Magnetization steps of spins 3/2 on a sawtooth ring of 5 triangles

All 10 sites have spin s = 3/2. H = Σ J Sᵢ·Sⱼ over 15 bonds:
J = 3 on 1–2, 1–10, 2–3, 3–4, 4–5, 5–6, 6–7, 7–8, 8–9, 9–10
J = 1 on 1–3, 1–9, 3–5, 5–7, 7–9
Bound the lowest energy E(S) of each total spin. With M the total Sᶻ, which M are provably the ground state's in H − hM?

Bounds on E(S) are rounded outwards (lower ones down, upper ones up). Gaps, steps and percentages come from the printed numbers.

The polarized state has E(15) = 10×6.75 + 5×2.25 = 78.75. A magnon Σ uᵢS⁻ᵢ lowers this by ε if εuᵢ = Σⱼ J sⱼ(uᵢ − uⱼ). Here Σⱼ J sⱼ is 12 on {1,3,5,7,9} and 9 on {2,4,6,8,10}, which leads to ε(ε − 18)(ε⁴ − (87/2)ε³ + 639ε² − (14175/4)ε + 91125/16)² = 0. The largest ε is 18. With each spin split into 2s spins 1/2, magnons are bosons whose hard cores and SᶻSᶻ repulsion (J > 0) only raise the energy, so E(15 − k) ≥ 78.75 − 18k, and ε is the saturation field. A mode with this ε has u = 1 on {1,3,5,7,9} and −1 on {2,4,6,8,10}.

For S = 4, split H − 7.3M into solvable pieces, whose minima add up to a lower bound. S(A) sums the spins on the sites A, and a ⊗ b → c gives the sizes of two spins and of their sum. M′ is a piece's own M:
  1.4 S₁·S₂ − 1.4M′ is least at 3/2 ⊗ 3/2 → 0: 1.4×(−3.75) − 1.4×0 = −5.25; likewise S₁·S₁₀, S₂·S₃, S₃·S₄, S₄·S₅, S₅·S₆, S₆·S₇, S₇·S₈, S₈·S₉ and S₉·S₁₀
  0.6 S₁·S(2,10) − 1.5M′ is least at 3/2 ⊗ 3 → 3/2: 0.6×(−6) − 1.5×(3/2) = −5.85; likewise S₃·S(2,4), S₅·S(4,6), S₇·S(6,8) and S₉·S(8,10)
  0.5 S(1,2,3)² − 1.5M′ is least at spin 1/2: 0.5×0.75 − 1.5×(1/2) = −0.375; likewise S(1,9,10)², S(3,4,5)², S(5,6,7)² and S(7,8,9)²
Bonds in several pieces get their full J: 1.4 + 1 + 0.6 = 3 on 1–2 (and bonds equivalent by symmetry). The pieces' fields total 3×1.5 + 2×1.4 = 7.3 on every site. Subtract the squares' s(s+1) terms, 28.125. The sum is −10×5.25 − 5×5.85 − 5×0.375 − 28.125 = −111.75, so at M = S, E(S) ≥ −111.75 + 7.3S.

A moment bound minimizes ⟨H⟩ requiring only ⟨O†O⟩ ≥ 0 for spin polynomials O of a given degree (at degree 3, scalars and vectors on connected sites), and that S² acts as S(S+1) in the moments used. From degree 2 it also uses two facts about a sector's lowest state: ⟨[H, Sᵢ·Sⱼ×Sₖ]⟩ = 0, and ⟨[O, [H, O]]⟩ ≥ 0 for O = Σ c Sᵢ·Sⱼ. At S = 4 the sizes are 7 (<0.1 s), 128 (0.1 s) and 542 (0.5 s) moments. Certified bounds on E(S), with the pieces retuned for each S:
S | multiplets | magnons ≥ | pieces ≥ | degree 1 ≥ | degree 2 ≥ | degree 3 ≥ | trial ≤
14 | 9 | 60.75 | 59.25 | 32.24 | 59.78 | 60.73 | 60.75
13 | 45 | 42.75 | 39.75 | 15.44 | 41.99 | 43.02 | 43.17
12 | 165 | 24.75 | 20.25 | −0.16 | 25.40 | 26.39 | 26.70
11 | 485 | 6.75 | 2.75 | −14.56 | 10.02 | 11.06 | 11.52
10 | 1197 | −11.25 | −13.75 | −27.76 | −4.17 | −3.07 | −2.55
9 | 2553 | −29.25 | −28.25 | −39.76 | −17.14 | −16.00 | −15.47
8 | 4785 | −47.25 | −41.18 | −50.56 | −28.88 | −27.75 | −27.20
7 | 7965 | −65.25 | −53.25 | −60.16 | −39.41 | −38.29 | −37.73
6 | 11,845 | −83.25 | −64.75 | −68.56 | −48.69 | −47.62 | −47.06
5 | 15,753 | −101.25 | −75.25 | −75.76 | −56.73 | −55.72 | −55.18
4 | 18,657 | −119.25 | −82.55 | −81.76 | −63.48 | −62.58 | −62.06
3 | 19,425 | −137.25 | −86.25 | −86.56 | −68.92 | −68.15 | −67.66
2 | 17,225 | −155.25 | −86.25 | −90.16 | −72.99 | −72.37 | −71.93
1 | 11,925 | −173.25 | −86.25 | −92.56 | −75.67 | −75.17 | −74.89
0 | 4269 | −191.25 | −86.25 | −93.76 | −76.96 | −76.52 | −76.32

Relative to the spectrum's width, about 78.75 + 76.32 = 155.07, the worst gaps to the trial energies are 74% for magnons (at S = 0), 13% for pieces (at S = 4), 18% for degree 1 (at S = 14), 1.1% for degree 2 (at S = 7) and 0.36% for degree 3 (at S = 6).

M = S is lowest wherever its trial energy − hS is below the lower bound − hS′ of every other spin S′. That proves these steps below saturation:
  M = 0 between h = 0 and −75.17 + 76.32 = 1.15
  M = 1 between h = −74.89 + 76.52 = 1.63 and −72.37 + 74.89 = 2.52
  M = 2 between h = −71.93 + 75.17 = 3.24 and −68.15 + 71.93 = 3.78
  M = 3 between h = −67.66 + 72.37 = 4.71 and −62.58 + 67.66 = 5.08
  M = 4 between h = −62.06 + 68.15 = 6.09 and −55.72 + 62.06 = 6.34
  M = 5 between h = −55.18 + 62.58 = 7.4 and −47.62 + 55.18 = 7.56
  M = 6 between h = −47.06 + 55.72 = 8.66 and −38.29 + 47.06 = 8.77
  M = 7 between h = −37.73 + 47.62 = 9.89 and −27.75 + 37.73 = 9.98
  M = 8 between h = −27.2 + 38.29 = 11.09 and −16 + 27.2 = 11.2
  M = 9 between h = −15.47 + 27.75 = 12.28 and −3.07 + 15.47 = 12.4
  M = 10 between h = −2.55 + 16 = 13.45 and 11.06 + 2.55 = 13.61
  M = 11 between h = 11.52 + 3.07 = 14.59 and 26.39 − 11.52 = 14.87
  M = 12 between h = 26.7 − 11.06 = 15.64 and 43.02 − 26.7 = 16.32
  M = 13 between h = 43.17 − 26.39 = 16.78 and 60.75 − 43.17 = 17.58
  M = 14 between h = 60.75 − 43.02 = 17.73 and 78.75 − 60.75 = 18
The widest of these, at M = 0, spans 6.4% of the saturation field.